The vertical singlet–triplet gap of 2-quinolone, by partitioning

2-Quinolone, C₉H₇NO, has the SMILES O=c1ccc2ccccc2[nH]1, whose order numbers its heavy atoms. It is held planar, with these (y, z) in Å: O1 (−0.87, 3.66), C2 (−0.35, 2.55), C3 (1.09, 2.28), C4 (1.58, 1.02), C5 (0.72, −0.13), C6 (1.19, −1.46), C7 (0.31, −2.53), C8 (−1.07, −2.30), C9 (−1.57, −1.00), C10 (−0.68, 0.09), N11 (−1.14, 1.39). Hydrogens lie on the outer bisectors, with C–H = 1.09 Å and N–H = 1.01 Å. Ĥ is the Coulomb Hamiltonian of 8 of its 12 valence π electrons (68 electrons in all are frozen) in 8 orbitals: π₃² π₄² π₅² π₆² of Hartree–Fock (RHF) in 6-31G, and the lowest 4 of the 5 virtual π combinations closest to the STO-3G space. Its rounded integrals define a finite-basis problem, not the continuum one. Energies are in mEh, with totals counted from E(RHF) = −474.042 Eh. The Fock levels are π₃ −456 (33% on N11), π₄ −429 (23% on C4), π₅ −337 (28% on C9), π₆ −306 (17% each on C5 and C7), π₇ 140 (21% on C4), π₈ 208 (29% on C10), π₉ 247 (18% on C9) and π₁₀ 354. Percentages are uncertified weights of orbitals on atoms and, below, of vectors in excitations i → a of the RHF determinant (only the largest are listed). The active orbitals are then relaxed to minimize the mean energy of the two states below (CASSCF), and keep their names.

Bound G = E(triplet) − E(singlet) between the lowest states of each spin in these orbitals (labels in Cs), from growing sets of perturbatively selected configurations. Bounds are rounded outwards. Widths are taken from the printed bounds; other table entries, intermediate steps and diagnostics use unrounded values.

As an exception, the bounds on G come from the printed bounds on the two energies. The Ritz bound U is rounded up.

Each set starts from the heaviest configuration in its spin's lowest state, as found by an untimed diagonalization. The kept configurations give a Ritz bound U, with residual r. Replacing Ĥ's block among the others by anything smaller gives a lower bound, as a small Schur complement. Two choices are a flat floor q, and a scaled diagonal U + κ(D − U), with D each configuration's mean energy. The best q and κ are found from that whole block, and proved by Cholesky factorizations. For small r, the scaled bound is usually about U − e₂/κ, where e₂ = Σr²/(D − U) is the second-order correction.

The singlet (1764 ¹A′ states) starts from RHF's occupations. Its largest second-order terms are 5.23 (π₅ π₆ → π₇ π₈), 3.56 (π₆² → π₈²) and 3.07 (π₅² → π₇²). With a residual norm of 225.26 and q = 136, the flat bound is 68.67 − √(67.33² + 225.26²) ≈ −166.5.
kept | ms | U | ‖r‖ | q | flat bound | e₂ | κ | scaled bound | state that limits κ
1 | 2500 | 1.4 | 225 | 136 | −166.5 | 68.0 | 0.32 | −133.0 | 31% π₆ → π₇
6 | 2300 | −11.4 | 211 | 137 | −162.7 | 54.1 | 0.34 | −125.4 | 38% π₆ → π₇
29 | 2300 | −40.1 | 161 | 145 | −140.5 | 27.3 | 0.40 | −101.5 | 35% π₆ → π₇
107 | 2200 | −65.9 | 88.8 | 171 | −108.4 | 6.09 | 0.51 | −79.7 | 36% π₆ → π₇
313 | 2400 | −70.7 | 59.9 | 321 | −82.6 | 2.32 | 0.57 | −75.3 | 2.8% π₅ π₆² → π₇² π₁₀
794 | 4600 | −72.99 | 27.9 | 508 | −74.54 | 0.457 | 0.68 | −73.72 | 1.7% π₃ π₅² → π₇² π₁₀
With 313 kept, the scaled bound is 1.8 under the uncertified −73.494, and the flat one 9.1. Plain U − e₂ is no bound: with 1 kept it gives −66.6, above that −73.494.

The triplet (2352 ³A′ states) starts from π₆ → π₇. Left outside is a state that is 63% π₅ → π₇, too low for a useful κ. With a residual norm of 202.40 and q = 85, the flat bound is 124.53 − √(39.53² + 202.40²) ≈ −81.7.
kept | ms | U | ‖r‖ | q | flat bound | e₂ | κ | scaled bound | state that limits κ
1 | 3200 | 164.1 | 202 | 85 | −81.7 | – | – | – | 63% π₅ → π₇
9 | 6100 | 141.0 | 200 | 144 | −63.6 | 61.9 | 0.01 | −61.4 | 45% π₄ → π₇
34 | 6000 | 111.2 | 179 | 198 | −37.6 | 39.2 | 0.32 | 16.8 | 45% π₆ → π₉
136 | 5600 | 90.5 | 147 | 222 | −20.4 | 22.6 | 0.44 | 40.3 | 9.2% π₅² → π₇ π₉
401 | 5300 | 71.3 | 93.5 | 466 | 44.7 | 7.55 | 0.55 | 55.6 | 2.0% π₃ π₄ π₅ π₆ → π₇ π₈ π₉ π₁₀
1058 | 9300 | 63.6 | 45.6 | 498 | 57.8 | 1.34 | 0.66 | 61.3 | 1.9% π₃² π₅ π₆ → π₇ π₈ π₉ π₁₀
With 401 kept, the scaled bound is 6.4 under the uncertified 62.019, and the flat one 17. Plain U − e₂ is no bound: with 9 kept it gives 79.1, above that 62.019. Ignoring the signs outside the kept 401, as Gershgorin's discs do, would cut κ from 0.55 to −1.49.

Row by row, with the better lower bound, G lies in [−83.1, 297.1], [−50.0, 266.4], [56.9, 212.7], [106.2, 170.2], [126.3, 146.6] and [134.29, 137.32]. The last is [3.654, 3.737] eV, with a width of 2.2% of the uncertified |G| = 135.5 mEh. In this space the singlet is lower, as row 3 is the first to show.